Weighted clusters for the transverse-field Ising ferromagnet on the diamond-decorated simple cubic lattice, J = (−1, −1), h = 2

Spins 1/2 with Pauli matrices X, Y, Z sit on the infinite simple cubic lattice with every bond replaced by a bonded pair of sites, each joined to both its ends. Its 3D cell has seven sites (A, B1 to B6), and B1(0,1,0) is B1 shifted by (0,1,0) cells. Each cell's 15 bonds form two symmetry classes:
class 1, J₁ = −1: A–B1, A–B1(0,1,0), A–B2, A–B2(0,1,0), A–B3, A–B3(−1,0,0), A–B4, A–B4(−1,0,0), A–B5, A–B5(0,0,1), A–B6, A–B6(0,0,1) (making a connected net)
class 2, J₂ = −1: B1–B2, B3–B4, B5–B6 (making dimers)
H = Σ J ZᵢZⱼ − h Σ Xᵢ counts each bond once, with h = 2. Bound the ground-state energy per site, e.

Bounds are rounded outwards (lower ones down, upper ones up). Gaps and percentages come from the printed numbers.

Let z₁, z₂ be the means of ⟨ZZ⟩ over each class and x(A), x(B) those of ⟨X⟩ over each letter's sites. Then e = −(12/7)z₁ − (3/7)z₂ − (2/7)x(A) − (12/7)x(B). A site's X term anticommutes with its half of its bonds, of norm 6 at an A site and 1.5 at a B site. Their squares add, so e ≥ −(1/7)√(2² + 6²) − (6/7)√(2² + 1.5²) ≥ −3.0464.

Any state bounds e from above. These repeat a unit along the given cell vectors, perhaps with commuting or disjoint gates on top, so that interval arithmetic can evaluate them on the infinite lattice.
optimized unit | repeated by | e ≤
seven unentangled spins | (1,0,0) (0,1,0) (0,0,1) | −2.7041
seven spins with 15 commuting gates exp(−iθSᶻSᶻ), one a bond, in local axes | (1,0,0) (0,1,0) (0,0,1) | −2.7100
one 14-site cluster | (1,1,0) (1,0,1) (0,1,1) | −2.7096
one 14-site cluster joined by two 4-site gates | (1,0,0) (0,1,1) (0,1,−1) | −2.7100

For Anderson's cluster bound, spread one cell's total couplings, −12 for z₁, −3 for z₂, −2 for x(A) and −12 for x(B), over the matching terms in a cluster, to make an operator W. Averaged over its symmetry copies, ⟨W⟩ = 7e in the ground state, so e ≥ λ/7 for its lowest eigenvalue λ. The weights can be tuned, and other terms added with weights that cancel over equivalent places, since neither changes that average. These are six of 40 clusters tried with tuned weights, each the best trade-off of bound and simplicity in its size range, except II, picked as a weaker contrast:
I, B1 with its three neighbours and one further site: B1, A(0,−1,0), B2, A, B1(0,−1,0)
II, a triangle with two of its eleven neighbours: A, B1, B2, B1(0,1,0), B2(0,1,0)
III, a triangle with three of its eleven neighbours and one further site: A, B1, B2, A(0,−1,0), B1(0,1,0), B2(0,1,0), A(0,1,0)
IV, A with eight of its twelve neighbours: A, B3, B6, B3(−1,0,0), B6(0,0,1), B4, B5, B4(−1,0,0), B5(0,0,1)
V, a triangle with eight of its eleven neighbours: A, B1, B2, B3, B4, B5, B6, B3(−1,0,0), B4(−1,0,0), B5(0,0,1), B6(0,0,1)
VI, A with its twelve neighbours: A, B1, B2, B3, B4, B5, B6, B1(0,1,0), B2(0,1,0), B3(−1,0,0), B4(−1,0,0), B5(0,0,1), B6(0,0,1)

The table has certified lower bounds on e, with the number of free weights in brackets. The gap is from a row's best bound to the best trial state's energy, relative to that energy's magnitude, 2.7100.
cluster | sites | bonds by class | equal weights | tuned weights | added pair terms | added three-site terms | gap | seconds
I | 5 | 5+1 | −2.8017 | −2.7285 (7) | −2.7273 (15) | −2.7272 (37) | 0.63% | 0.1
II | 5 | 4+2 | −2.7535 | none free | none free | none free | 1.6% | <0.1
III | 7 | 8+2 | −2.7229 | −2.7167 (2) | −2.7167 (4) | −2.7167 (11) | 0.25% | 0.4
IV | 9 | 8+4 | −2.7183 | none free | none free | none free | 0.31% | <0.1
V | 11 | 10+5 | −2.7137 | −2.7137 (3) | −2.7137 (13) | −2.7137 (72) | 0.14% | 2
VI | 13 | 12+6 | −2.7116 | none free | none free | not run | 0.059% | 1

Number the sites of III from 1 to 7. Each row's terms share its weight evenly.
for | terms | equal weight | mean in a ground state of that W | tuned weight
z₁ | 1–2, 1–3, 1–5, 1–6 | −6 | 0.771 | −8.1
z₁ | 2–4, 3–4, 5–7, 6–7 | −6 | 0.755 | −3.9
z₂ | 2–3, 5–6 | −3 | 0.653 | −3
x(A) | 1 | −2/3 | 0.209 | −1.4
x(A) | 4, 7 | −4/3 | 0.362 | −0.6
x(B) | 2, 3, 5, 6 | −12 | 0.610 | −12
Equal weights let x(A) be 0.209 on site 1 but 0.362 on the equivalent site 4. Tuning gives these two terms the weights −1.4 and −0.30, and both means become 0.266 in a mixture of the tuned W's lowest states. With these rounded weights, interval Cholesky factorization proves W ≥ −19.0167, so e ≥ −2.7167.

The best lower bound is the table's entry for VI with equal weights, whose certificate isn't printed. So −2.7116 ≤ e ≤ −2.7100. Quantum Monte Carlo on 1512 sites at temperature 1/10 gives an uncertified −2.7113 ± 0.0005.

Retuning cluster V, without added terms, at other values of h gives these bounds, beside its uncertified means:
h | e ≥ | z₁ | z₂ | x(A) | x(B)
0.5 | −2.1800 | 0.99 | 0.97 | 0.04 | 0.17
1 | −2.2901 | 0.94 | 0.90 | 0.09 | 0.32
1.5 | −2.4694 | 0.87 | 0.79 | 0.15 | 0.47
2.5 | −3.0216 | 0.64 | 0.52 | 0.36 | 0.73
3 | −3.3900 | 0.50 | 0.39 | 0.51 | 0.84
4 | −4.2496 | 0.30 | 0.23 | 0.74 | 0.94
Used as a trial state at another h, the original ground state has energy e + (−(1/7)x(A) − (6/7)x(B))(h − 2), which can't be below that row's bound. Since e ≤ −2.7100, h = 2.5 gives (1/7)x(A) + (6/7)x(B) ≤ (−3.0216 + 2.7100)/(−0.5) ≤ 0.624 and h = 1.5 gives (1/7)x(A) + (6/7)x(B) ≥ (−2.4694 + 2.7100)/0.5 ≥ 0.481.